Raising a lower bound a few pairs of Majorana operators at a time: 2 electrons in 3 orbitals of fluoroacetylene with its C1–C2–F angle at 180°

Fluoroacetylene (C₂HF, SMILES C#CF, with its heavy atoms numbered from the left), with its C1–C2–F angle set to 180°. Bond lengths in Å: C1–C2 1.19; C1–H 1.05. We keep 2 electrons in 3 localized RHF/6-31G* orbitals, and freeze the other 20. Filled in the mean field: 1 = σ(C1–H). Empty: 2 = π*(C1–C2), 3 = σ*(C1–H).

Let a_p and b_p remove an up and a down electron from orbital p, and E_pq = a_p†a_q + b_p†b_q. Then H = Σ h_pq E_pq + ½ Σ (pq|rs) (E_pq E_rs − δ_qr E_ps) is defined by these rounded integrals, with h_pq = h_qp and (pq|rs) = (qp|rs) = (rs|pq). Any others are set to zero. That can drop small repulsion integrals, apart from their mean field, which we add to h. With that and the rounding, this H is only a model of the active space. Energies are in millihartree.
h11 = −1466, h22 = −453, h33 = −481, h13 = −19
(11|11) = 709, (11|22) = 405, (11|33) = 668, (22|22) = 515, (22|33) = 389, (33|33) = 690
(12|12) = 34, (13|13) = 158, (23|23) = 22
(11|13) = 19, (22|13) = 89, (33|13) = −20
(12|23) = 24

Number the spin orbitals so that c_p = a_p and c_(p+3) = b_p. Take the Majorana operators x_j = c_j† + c_j and w_j = c_j† − c_j, the second without its usual factor of i, to keep everything real. They all anticommute, and x_j† = x_j, w_j† = −w_j, x_j² = 1 and w_j² = −1. The occupation of spin orbital j is (1 − x_j w_j)/2. Then H is the average of this sum and its image under the exchange of up and down, j ↔ j + 3:
−566.5 + 134.5 x1w1 − 57.5 x1w3 + 57.5 w1x3 − 570.5 x2w2 − 831 x3w3 + 185.5 x1w1x2w2 + 255 x1w1x3w3 + 177.25 x1w1x4w4 + 9.5 x1w3x4w4 − 9.5 w1x3x4w4 + 202.5 x1w1x5w5 + 334 x1w1x6w6 + 32.5 x1x2w2w3 + 8.5 x1w2x4w5 − 17 x1w2w4x5 + 12 x1w2x5w6 − 12 x1w2w5x6 + 39.5 x1w3x4w6 − 79 x1w3w4x6 + 44.5 x1w3x5w5 − 10 x1w3x6w6 − 32.5 w1x2w2x3 + 8.5 w1x2w4x5 − 12 w1x2x5w6 + 12 w1x2w5x6 + 39.5 w1x3w4x6 − 44.5 w1x3x5w5 + 10 w1x3x6w6 + 183.5 x2w2x3w3 + 128.75 x2w2x5w5 + 194.5 x2w2x6w6 + 5.5 x2w3x5w6 − 11 x2w3w5x6 + 5.5 w2x3w5x6 + 172.5 x3w3x6w6

E₀ is the lowest energy of this finite-basis H for N↑ = 1 up and N↓ = 1 down electrons. ⟨H⟩ is linear in the moments, the expectation values of products of Majorana operators. As H is real, we can take the state to be real. Then products that are minus their own adjoint have moment zero, and so do those that change N↑ by an odd number. We also average the state over the exchange, so that images have the same moment. Minimizing ⟨H⟩ over all values of the moments that meet a chosen set of necessary conditions is a semidefinite program, and gives a lower bound (the moment or sum-of-squares hierarchy, or bootstrap).

The conditions that we impose are:
- Box bounds: every moment is within ±1.
- The square O†O has ⟨O†O⟩ ≥ 0 for every real combination O of the operators in a chosen basis, so that their moment matrix ⟨A†B⟩ is positive semidefinite. The basis can hold 1 and any product of two Majorana operators. The matrix has two blocks: mixed, for those that change N↑ by one, and same-spin, for the others. A moment enters the program when it first appears in H or in a condition, so a larger basis can bring new unknowns. So we test a candidate on the known part of its matrix, leaving out the operators whose products with it are new moments.
- Sum rules: ⟨(2N↑ − 2)P⟩ = ⟨(2N↓ − 2)P⟩ = 0 for every operator P that the basis can hold, where 2N↑ = 3 − x1w1 − x2w2 − x3w3 and 2N↓ = 3 − x4w4 − x5w5 − x6w6.

This H is small enough to diagonalize, so we do that first. To make a trial state, we take the main kets of the exact lowest state, and optimize and round their amplitudes. This trial state, which we don't normalize, gives an upper bound. Its kets give the occupations of the spin orbitals, whose creators stand in that order.
ψ = 500|100100⟩ − 40|001001⟩ − 9|010010⟩
Its energy is U ≈ −2236.271, and its correlation energy, counted from its first ket, is 13.3. By the gap we mean U minus the lower bound, and by a gain or loss a rise or fall of the lower bound. We also use E₀ to judge our progress and decide when to stop.

We start with these operators in the basis:
Block same-spin: 1, x1w1, x1x2, x1w2, x1x3, x1w3, w1x2, w1w2, w1x3, w1w3, x2w2, x2x3, x2w3, w2x3, w2w3, x3w3
The bound is then −2801.

At each step we look for single operators or small groups that would rule out the current minimizer, and shortlist them, mainly by cheap estimates that use ψ. We try each candidate by solving again, and keep the one that raises the bound most per operator. Those that we show or work through are picked afterwards: the winner, and a sample that favours large gains and violations. Choices are made before rounding, and ties or very near ties are broken arbitrarily. Gains, losses and computed bounds follow from the rounded gaps, so a very small gain or loss shows as zero. Moments, matrix entries, weights and other diagnostics are each rounded from unrounded values, so they can disagree in the last digits, or show as zero when small. Numbers are computed in floating point unless they are called proved. Proved bounds are rounded outwards, and the windows between them come from the printed numbers, as do percentages. By the minimizer we mean the optimal moments, taken near their analytic centre if they aren't unique.

The dual solution is a certificate: it writes ⟨H⟩ as the bound plus nonnegative terms, such as weighted squares. A term's slack is its value in ψ, so the slacks add up to the gap and show where the bound, or ψ, falls short. In a tight certificate, an operator's square can therefore have a large weight only if the operator nearly annihilates ψ. A certificate's split into squares isn't unique, so squares that we quote in different places can come from different splits.

Step 1. The gap is 565. We try 22 candidates, and show 10.
(a) The minimizer has ⟨x2w3x5w6⟩ = −1 (0.00 in ψ; coefficient 5.5 in ⟨H⟩, counting every term with this moment), ⟨x2w3w5x6⟩ = 1 (0.00 in ψ; coefficient −11 in ⟨H⟩) and ⟨x2w2x3w3⟩ = 1.00. For O = x2w3 − w2x3 + x5w6,
⟨O†O⟩ = 3 − 2⟨x2w2x3w3⟩ + 2⟨x2w3x5w6⟩ − 2⟨x2w3w5x6⟩ = 3.00 − 2.00 − 2.00 − 2.00 = −3.00, against 1.0 in ψ.
Adding x5w6 would bring in the new moments ⟨x1w3x5w6⟩ and ⟨w1x3x5w6⟩, and constrain ⟨x1w2x5w6⟩, ⟨w1x2x5w6⟩, ⟨x2w3w5x6⟩ and ⟨x2w3x5w6⟩, whose box-bound terms have slack 12 + 12 + 11 + 6 = 41. It gains 40.
(b) The minimizer has ⟨x2w2x5w5⟩ = −1 (1.00 in ψ) and ⟨x2w2⟩ = 1. For O = x2w2 + x5w5 − 1,
⟨O†O⟩ = 3 + 2⟨x2w2x5w5⟩ − 4⟨x2w2⟩ = 3.00 − 2.00 − 4.00 = −3.00, against 1.0 in ψ.
Adding x5w5 would constrain ⟨x1w1x5w5⟩, ⟨x2w2x5w5⟩, ⟨x1w3x5w5⟩, ⟨w1x3x5w5⟩ and ⟨x2w2x6w6⟩, whose box-bound terms have slack 99 + 76 + 35 + 35 + 1 = 246. It gains 245.
Gains from other candidates: x4w4 → 207; x4w5 → 49; x4w5 and x5w6 → 77; w4x5, x5w6 and w5x6 → 95; w5x6 → 40; x6w6 → 37; x1x5, x1w5 and w1x5 → 175; x2x4, x2w4 and w2x4 → 175.
We keep x5w5. To see why x5w5 and the constant go together, note that x5w5|100100⟩ = |100100⟩. So this ket of ψ is annihilated by x5w5 − 1. Its square averages to 0.001 in ψ, against 1.0 for x5w5 alone. The new certificate has x5w5 in the square of x5w5 − 0.74 x3w3 − 0.27 w1x3 − 0.95 + …, with weight 84, and its cross terms with x5w5 supply all of the coefficient −44.5 of ⟨w1x3x5w5⟩ in ⟨H⟩.

Step 2. The gap is 320. We try 22 candidates.
Terms with most slack, taking at most one from each block: 79(1 − ⟨x1w3w4x6⟩) has 66; 40(1 + ⟨x1w3x4w6⟩) has 33; 40(1 + ⟨w1x3w4x6⟩) has 33.
The off-diagonal moments that lower the minimizer's energy most, relative to ψ, are ⟨x1w3w4x6⟩ = 1 (0.16 in ψ; coefficient −79 in ⟨H⟩), ⟨x1w3x4w6⟩ = −1 (−0.16 in ψ; coefficient 39.5 in ⟨H⟩) and ⟨w1x3w4x6⟩ = −1 (−0.16 in ψ; coefficient 39.5 in ⟨H⟩).
As a check, we then solve for each operator not yet in block same-spin, with these gains: x4w4 → 71; x4x5 → 0; x4w5 → 49; x4x6 → 0; x4w6 → 131; w4x5 → 49; w4w5 → 0; w4x6 → 131; w4w6 → 0; x5x6 → 0; x5w6 → 40; w5x6 → 40; w5w6 → 0; x6w6 → 71.
The best of these is also the best of our candidates. We keep x4w6. The new certificate has x4w6 in the square of w1x3 − 0.94 w1w3 + 0.54 x1x3 − 0.19 x4w6 + …, with weight 213, and its cross terms with x4w6 supply all of the coefficient −79 of ⟨x1w3w4x6⟩ in ⟨H⟩.

Step 3. The gap is 188.7. We try 22 candidates, and show 11.
Terms with most slack: 40(1 + ⟨w1x3w4x6⟩) has 33; 10(1 + ⟨x1w1x4w4⟩) has 19; 17(1 − ⟨x1w2w4x5⟩) has 16.
(a) The minimizer has ⟨w1x3x6w6⟩ = −1 (0.00 in ψ; coefficient 10 in ⟨H⟩), ⟨w1x3w4x6⟩ = −1 (−0.16 in ψ; coefficient 39.5 in ⟨H⟩), ⟨x1w1x3w3⟩ = −1, ⟨x1w3w4x6⟩ = 0.12 and ⟨x1w3x6w6⟩ = 0.00. For O = w4x6 + 0.6 w1x3 + 0.6 x3w3 + 0.6 x4w6,
⟨O†O⟩ = 2.08 + 1.2⟨w1x3w4x6⟩ + 1.2⟨w1x3x6w6⟩ + 1.2⟨x1w1x3w3⟩ + 0.72⟨x1w3w4x6⟩ + 0.72⟨x1w3x6w6⟩ = 2.08 − 1.20 − 1.20 − 1.20 + 0.09 + 0.00 = −1.43, against 0.80 in ψ.
Adding w4x6 would bring in 4 new moments, and constrain ⟨w1x3w4x6⟩, ⟨w1x3x6w6⟩ and ⟨w1x3x4w4⟩, whose box-bound terms have slack 33 + 11 + 9 = 53. It gains 53.0.
(b) The minimizer has ⟨w1x2x5w6⟩ = 1 (0.00 in ψ; coefficient −12 in ⟨H⟩), ⟨w1x2w5x6⟩ = −1 (0.00 in ψ; coefficient 12 in ⟨H⟩) and ⟨x2w2x3w3⟩ = 0.99. For O = x2w3 − w2x3 − w4x5,
⟨O†O⟩ = 3 − 2⟨x2w2x3w3⟩ − 2⟨w1x2x5w6⟩ + 2⟨w1x2w5x6⟩ = 3.00 − 1.98 − 2.00 − 2.00 = −2.98, against 1.0 in ψ.
Adding w4x5 would bring in the new moment ⟨w1x3w4x5⟩, and constrain ⟨x1w2w4x5⟩, ⟨w1x2x5w6⟩, ⟨w1x2w5x6⟩ and ⟨w1x2w4x5⟩, whose box-bound terms have slack 16 + 12 + 12 + 8 = 48. It gains 48.5.
Gains from other candidates: x4w4 → 50.8; x4w5 → 48.5; x4w5, w4x5 and w5x6 → 96.4; w4x5, x5w6 and w5x6 → 94.8; w4x5 and w5x6 → 76.5; x5w6 → 39.7; x6w6 → 50.8; x1x4, x1w4 and w1w4 → 30.9; x1w4, w1x4 and w1w4 → 30.9.
We keep w4x6. Note that w4x6|100100⟩ = −x4w6|100100⟩. So this ket of ψ is annihilated by w4x6 + x4w6. Its square averages to 0.001 in ψ, against 1.0 for w4x6 alone. The new certificate has w4x6 in the square of w4x6 + 0.81 x4w6 − 0.57 x1w3 + 0.57 w1x3 + …, with weight 34, and its cross terms with w4x6 supply all of the coefficient 39.5 of ⟨w1x3w4x6⟩ in ⟨H⟩.

Step 4. The gap is 135.7. We try 22 candidates.
Terms with most slack: 10(1 + ⟨x1w1x4w4⟩) has 19; 17(1 − ⟨x1w2w4x5⟩) has 16.
Off the diagonal, the energy is lowered most by ⟨x1w2w4x5⟩ = 1 (0.04 in ψ; coefficient −17 in ⟨H⟩), ⟨x1w2x5w6⟩ = −1 (0.00 in ψ; coefficient 12 in ⟨H⟩), ⟨x1w2w5x6⟩ = 1 (0.00 in ψ; coefficient −12 in ⟨H⟩) and ⟨w1x2x5w6⟩ = 1 (0.00 in ψ; coefficient −12 in ⟨H⟩).
As a check, we then solve for each operator not yet in block same-spin, with these gains: x4w4 → 31.4; x4x5 → 0.0; x4w5 → 48.5; x4x6 → 0.7; w4x5 → 48.5; w4w5 → 0.0; w4w6 → 0.7; x5x6 → 0.0; x5w6 → 39.8; w5x6 → 39.8; w5w6 → 0.0; x6w6 → 31.4.
The best of these is also the best of our candidates. We keep x4w5.

In tables, O combines the new operators, and perhaps some already in the basis, so that its square has a negative average at the minimizer.

Step 5. The gap is 87.2. We try 22 candidates, and show 10.
Off the diagonal, the energy is lowered most by ⟨w1x2x5w6⟩ = 1 (0.00 in ψ; coefficient −12 in ⟨H⟩), ⟨w1x2w5x6⟩ = −1 (0.00 in ψ; coefficient 12 in ⟨H⟩), ⟨x2w3w5x6⟩ = 1 (0.00 in ψ; coefficient −11 in ⟨H⟩) and ⟨w1x2w4x5⟩ = −1 (−0.04 in ψ; coefficient 8.5 in ⟨H⟩).
The minimizer has ⟨x2w3w5x6⟩ = 1 (0.00 in ψ; coefficient −11 in ⟨H⟩) and ⟨x2w2⟩ = 1.00. For O = x2w5 − 0.7 w2w5 + 0.7 w3x6,
⟨O†O⟩ = 1.98 − 1.4⟨x2w2⟩ − 1.4⟨x2w3w5x6⟩ = 1.98 − 1.40 − 1.40 = −0.82, against 0.58 in ψ.
Adding x2w5, w2w5 and w3x6 would constrain ⟨x2w3w5x6⟩, whose box-bound term has slack 11. They gain 10.3.
Other candidates:
add | O | ⟨O†O⟩ | in ψ | gain
x4w4 | x1w1 + x4w4 + 1 | −2.9 | 1.1 | 31.3
w4x5 | x2w3 − w2x3 − w4x5 | −3.0 | 1.0 | 30.9
x5w6 | x2w3 − w2x3 + x5w6 | −3.0 | 1.0 | 28.0
x5w6, w5x6 | x2w3 − w2x3 + x5w6 − w5x6 | −7.9 | 0.08 | 46.3
x6w6 | x1w1 + x2w2 − x6w6 | −2.9 | 1.1 | 31.3
x1w4, w1x4, w1w4 | x1w4 + w1x4 + w1w4 | −2.9 | 1.1 | 30.4
x2x6, w2x6, w3w5 | x2x6 − 0.7 w2x6 + 0.7 w3w5 | −0.82 | 0.58 | 10.3
x3x6, x3w6, w3w6 | x3x6 − x3w6 + w3w6 | −2.9 | 1.1 | 30.4
x3w6, w3x6, w3w6 | x3w6 + w3x6 − w3w6 | −2.9 | 1.1 | 30.4
We keep x4w4. Note that x4w4|100100⟩ = −|100100⟩. So this ket of ψ is annihilated by x4w4 + 1. Its square averages to 0.027 in ψ, against 1.0 for x4w4 alone. The new certificate has x4w4 in the square of x1w3 − w1x3 + 0.95 x4w4 + 1.3 + …, with weight 8.6.

Step 6. The gap is 55.9. We try 22 candidates, and show 8.
Terms with most slack: 12(1 − ⟨w1x2x5w6⟩) has 12; 12(1 + ⟨w1x2w5x6⟩) has 12.
(a) The minimizer has ⟨w1x2x5w6⟩ = 1 (0.00 in ψ; coefficient −12 in ⟨H⟩), ⟨w1x2w5x6⟩ = −1 (0.00 in ψ; coefficient 12 in ⟨H⟩) and ⟨x2w2x3w3⟩ = 0.98. For O = x2w3 − w2x3 − w4x5,
⟨O†O⟩ = 3 − 2⟨x2w2x3w3⟩ − 2⟨w1x2x5w6⟩ + 2⟨w1x2w5x6⟩ = 3.00 − 1.96 − 2.00 − 2.00 = −2.96, against 1.0 in ψ.
Adding w4x5 would constrain ⟨w1x2x5w6⟩, ⟨w1x2w5x6⟩ and ⟨w1x2w4x5⟩, whose box-bound terms have slack 12 + 12 + 8 = 32. It gains 30.8.
(b) The minimizer has ⟨x2w2⟩ = 1.00. For O = w1w5 − 0.7 w1x5 + 0.7 x2x6,
⟨O†O⟩ = 1.98 − 1.4⟨x2w2⟩ + 1.4⟨w1x2w5x6⟩ = 1.98 − 1.40 − 1.40 = −0.82, against 0.58 in ψ.
Adding w1x5, w1w5 and x2x6 would constrain ⟨w1x2w5x6⟩, whose box-bound term has slack 12. They gain 11.1.
Gains from other candidates: w4x5, x5w6 and w5x6 → 54.3; x5w6 → 28.0; w5x6 → 28.0; x1x6, w1x6 and x2w5 → 9.7; w1x5, w1w5 and x2w6 → 11.1; w1x6, w1w6 and x2w5 → 9.8.
We keep w4x5.

Step 7. The gap is 25.13. We try 22 candidates, and show 10.
(a) The minimizer has ⟨x2w3x5w6⟩ = −1 (0.00 in ψ; coefficient 5.5 in ⟨H⟩), ⟨x2w3w5x6⟩ = 1 (0.00 in ψ; coefficient −11 in ⟨H⟩) and ⟨x2w2x3w3⟩ = 0.98. For O = x2w3 − w2x3 + x5w6,
⟨O†O⟩ = 3 − 2⟨x2w2x3w3⟩ + 2⟨x2w3x5w6⟩ − 2⟨x2w3w5x6⟩ = 3.00 − 1.96 − 2.00 − 2.00 = −2.96, against 1.0 in ψ.
Adding x5w6 would constrain ⟨x2w3w5x6⟩ and ⟨x2w3x5w6⟩, whose box-bound terms have slack 11.0 + 5.5 = 16.5. It gains 17.01.
(b) The minimizer has ⟨x2w2⟩ = 1.00. For O = x2w5 − 0.7 w2w5 + 0.7 w3x6,
⟨O†O⟩ = 1.98 − 1.4⟨x2w2⟩ − 1.4⟨x2w3w5x6⟩ = 1.98 − 1.40 − 1.40 = −0.82, against 0.58 in ψ.
Adding x2w5, w2w5 and w3x6 would constrain ⟨x2w3w5x6⟩, whose box-bound term has slack 11.0. They gain 9.90.
Gains from other candidates: x5w6 and w5x6 → 23.57; w5x6 → 17.01; x2x5, x2w5 and w3w6 → 4.97; x2w5, x3x6 and w3x6 → 9.02; x2x6, x2w6 and w3w5 → 9.02; x2x6, w2x6 and w3w5 → 9.90; x2x6, x3w5 and w3w5 → 9.02; x2w6, w2w6 and x3x5 → 9.90.
We keep x5w6. The new certificate has x5w6 in the square of w1x2 − w1w2 + 0.93 w2x3 − 0.09 x5w6 + …, with weight 63, and its cross terms with x5w6 supply all of the coefficient −11 of ⟨x2w3w5x6⟩ in ⟨H⟩.

Step 8. The gap is 8.12. We try 20 candidates, and show 9.
Terms with most slack: 5.5(1 + ⟨w2x3w5x6⟩) has 5.5; the square of w2x3 + 0.88 w1x2 − 0.87 w1w2 − 0.74 x2x3 + … with weight 77 has 1.5.
(a) The minimizer has ⟨w2x3w5x6⟩ = −1 (0.00 in ψ; coefficient 5.5 in ⟨H⟩) and ⟨x2w2⟩ = 1.00. For O = w2w5 − 0.7 x2w5 + 0.7 x3x6,
⟨O†O⟩ = 1.98 − 1.4⟨x2w2⟩ + 1.4⟨w2x3w5x6⟩ = 1.98 − 1.40 − 1.40 = −0.82, against 0.58 in ψ.
Adding x2w5, w2w5 and x3x6 would constrain ⟨w2x3w5x6⟩, whose box-bound term has slack 5.5. They gain 4.99.
(b) For O = w2x3 − 0.7 x2x3 + 0.7 w5x6,
⟨O†O⟩ = 1.98 − 1.4⟨x2w2⟩ + 1.4⟨w2x3w5x6⟩ = 1.98 − 1.40 − 1.40 = −0.82, against 0.58 in ψ.
Adding w5x6 would constrain ⟨w2x3w5x6⟩, whose box-bound term has slack 5.5. It gains 6.56.
Gains from other candidates: w4w5 → 0.02; x2x6, w2x6 and x3w5 → 4.99; w2w5, x3x6 and x3w6 → 4.54; w2w5, x3x6 and w3x6 → 4.54; w2x6, w2w6 and x3w5 → 4.54; w2x6, x3x5 and x3w5 → 4.99; w2x6, x3w5 and w3w5 → 4.54.
We keep w5x6. Note that w5x6|100100⟩ = x5w6|100100⟩. So this ket of ψ is annihilated by w5x6 − x5w6. Its square averages to 0.027 in ψ, against 1.0 for w5x6 alone.

Step 9. The gap is 1.558.
Terms with most slack: the square of x1w3 − w1x3 − 0.99 x1x3 + 1.37 + … with weight 10 has 0.81.
Off the diagonal, the energy is lowered most by ⟨x1w3w4x6⟩ = 0.171 (0.159 in ψ; coefficient −79 in ⟨H⟩), ⟨x1w2w4x5⟩ = 0.070 (0.036 in ψ; coefficient −17 in ⟨H⟩) and ⟨x1w3x4w6⟩ = −0.171 (−0.159 in ψ; coefficient 39.5 in ⟨H⟩).
We find no single operator or small group that rules out the minimizer.
A larger group can help where its members can't. So when progress is slow, we may also add many of a block's operators at once, and repeatedly drop those that the certificate needs least. Of the groups along the way that are small enough for one step (never over 14) and keep over 15% of the gain that the pruning starts with, we take the one that gains most per operator. Blocks that lack fewer than four operators are left out. A dash means that the operators added gain too little to be worth pruning, or that pruning left no such group.
block | missing operators | gain from all | group left by pruning | its gain | per operator
same-spin | 7 | 0.000 | – | – | –
mixed | 36 | 1.544 | x1w6, w1x6, w1w6, x3x4 | 0.843 | 0.211
We keep x1w6, w1x6, w1w6 and x3x4.

Step 10. The gap is 0.715. We try 23 candidates, and show 7.
Off the diagonal, the energy is lowered most by ⟨x1w2w4x5⟩ = 0.070 (0.036 in ψ; coefficient −17 in ⟨H⟩), ⟨x1w2x4w5⟩ = −0.070 (−0.036 in ψ; coefficient 8.5 in ⟨H⟩) and ⟨w1x2w4x5⟩ = −0.070 (−0.036 in ψ; coefficient 8.5 in ⟨H⟩).
Gains from some candidates: x1x4 → 0.002; w1x4 → 0.002; w1x4, x3x6 and x3w6 → 0.005; w1w4 → 0.002; w1w4, x3x6 and x3w6 → 0.005; x3x6 and x3w6 → 0.004; w3x6 and w3w6 → 0.002.
We again try pruning whole blocks.
block | missing operators | gain from all | group left by pruning | its gain | per operator
same-spin | 7 | 0.000 | – | – | –
mixed | 32 | 0.701 | w1w4, x2x5, x2w5, w2x5 | 0.565 | 0.141
We keep w1w4, x2x5, x2w5 and w2x5.

If a square averages to −v at the minimizer, forcing it up to zero should raise the bound by about kv²/2, where k is its stiffness. A new operator often gains more than that, since it allows other squares too. One extra solve gives the stiffness of every square: 1/k = gᵀ(∇²Φ)⁻¹g, where g is the gradient of that average with respect to the independent moments, and Φ = −μ Σ log det is the interior-point solver's barrier, summed over the blocks and scalar inequalities, at the central path's point with μ = gap/200. These estimates can be a poor guide, so we leave them out at steps where box bounds account for much of the gap, and out of a step's table, or its set of worked examples, if that has an estimate far above the gap.

Step 11. The gap is 0.150. We try 22 candidates, and show 6.
Terms with most slack: the square of x1w2 − x1x2 − 0.91 w1x2 + 0.91 w1w2 + … with weight 26 has 0.127.
add | lowest eigenvector of the enlarged matrix | eigenvalue −v | eigenvector's square in ψ | k | kv²/2 | gain
x4x5 | 0.5 x4x5 − 0.5 x4w5 + 0.5 w2x3 − 0.5 x2x3 + … | −0.000094 | 0.0015 | 6700 | <0.001 | 0.002
x5x6 | 0.5 x1x2 − 0.5 x1w2 + 0.5 w5x6 − 0.5 x5x6 + … | −0.000094 | 0.0014 | 6700 | <0.001 | 0.002
x1x4, x3w6, w3w6 | 0.5 w1w6 − 0.5 w3w6 − 0.5 w1x6 + 0.5 x3w6 + … | −0.000026 | 0.000024 | 1200000 | <0.001 | 0.134
w1x4, x3w6, w3w6 | 0.5 w1w6 + 0.5 x3w6 − 0.5 w3w6 − 0.5 w1x6 + … | −0.000029 | 0.000024 | 1000000 | <0.001 | 0.134
x3w6, w3x4, w3w6 | 0.5 x3x4 − 0.5 w3x4 − 0.5 x2x5 + 0.5 w2x5 + … | −0.00031 | 0.0015 | 4800 | <0.001 | 0.018
w3x4 | 0.6 x2x5 − 0.5 x3x4 + 0.5 w3x4 − 0.3 w2x5 + … | −0.00010 | 0.000004 | 4000 | <0.001 | 0.002
We keep x1x4, x3w6 and w3w6.

With 19 operators added, the bound is −2236.287 and the gap is 0.016. We stop here, because little is left to gain in this way.

Gains from completing one block: same-spin → 0.001; mixed → 0.002.
Putting every allowed operator into the basis would leave a gap of 0.014.

To see which of the first 10 choices still matter, we take each out of the final basis in turn:
operators | gain when added | loss if removed now
x5w5 | 245 | 0.036
x4w6 | 131 | 0.001
w4x6 | 53.0 | 34.0
x4w5 | 48.5 | 8.24
x4w4 | 31.3 | 0.000
w4x5 | 30.8 | 0.161
x5w6 | 17.01 | 0.077
w5x6 | 6.56 | 5.51
x1w6, w1x6, w1w6, x3x4 | 0.843 | 0.860
w1w4, x2x5, x2w5, w2x5 | 0.565 | 0.694

The sum-of-squares certificate for the conditions that we chose, rounded to rational numbers and verified in exact arithmetic, proves E₀ ≥ −2236.288. These are some of its main squares:
weight | operator | slack
357 | x1w3 − 0.99 x1x3 + 0.11 x1w1 − 0.1 + … | 0.010
281 | x2x5 − 0.52 w2x5 − 0.48 x2w5 + 0.04 w1w4 + … | 0.0003
152 | w1x2 − w1w2 − 0.42 w2x3 + 0.4 x2x3 + … | 0.0001
118 | w1w6 − 0.91 w1x6 − 0.19 w3w6 + 0.19 x3w6 + … | 0.005
13 | w3w6 − 0.99 x3w6 + 0.41 x2w5 − 0.41 w2x5 + … | 0.0004
12 | x1w1 + 0.95 x3w3 + 0.95 x5w5 − 0.95 + … | <0.0001
Note that x1w3|100100⟩ = x1x3|100100⟩. So this ket of ψ is annihilated by x1w3 − x1x3. Its square averages to 0.025 in ψ, against 1.0 for x1w3 alone.

With the trial state, we have proved −2236.288 ≤ E₀ ≤ −2236.271, a window of 0.017, or 0.13% of ψ's correlation energy. Our earlier diagonalization gave E₀ ≈ −2236.285, so the lower bound is off by 0.003 and the upper by 0.014.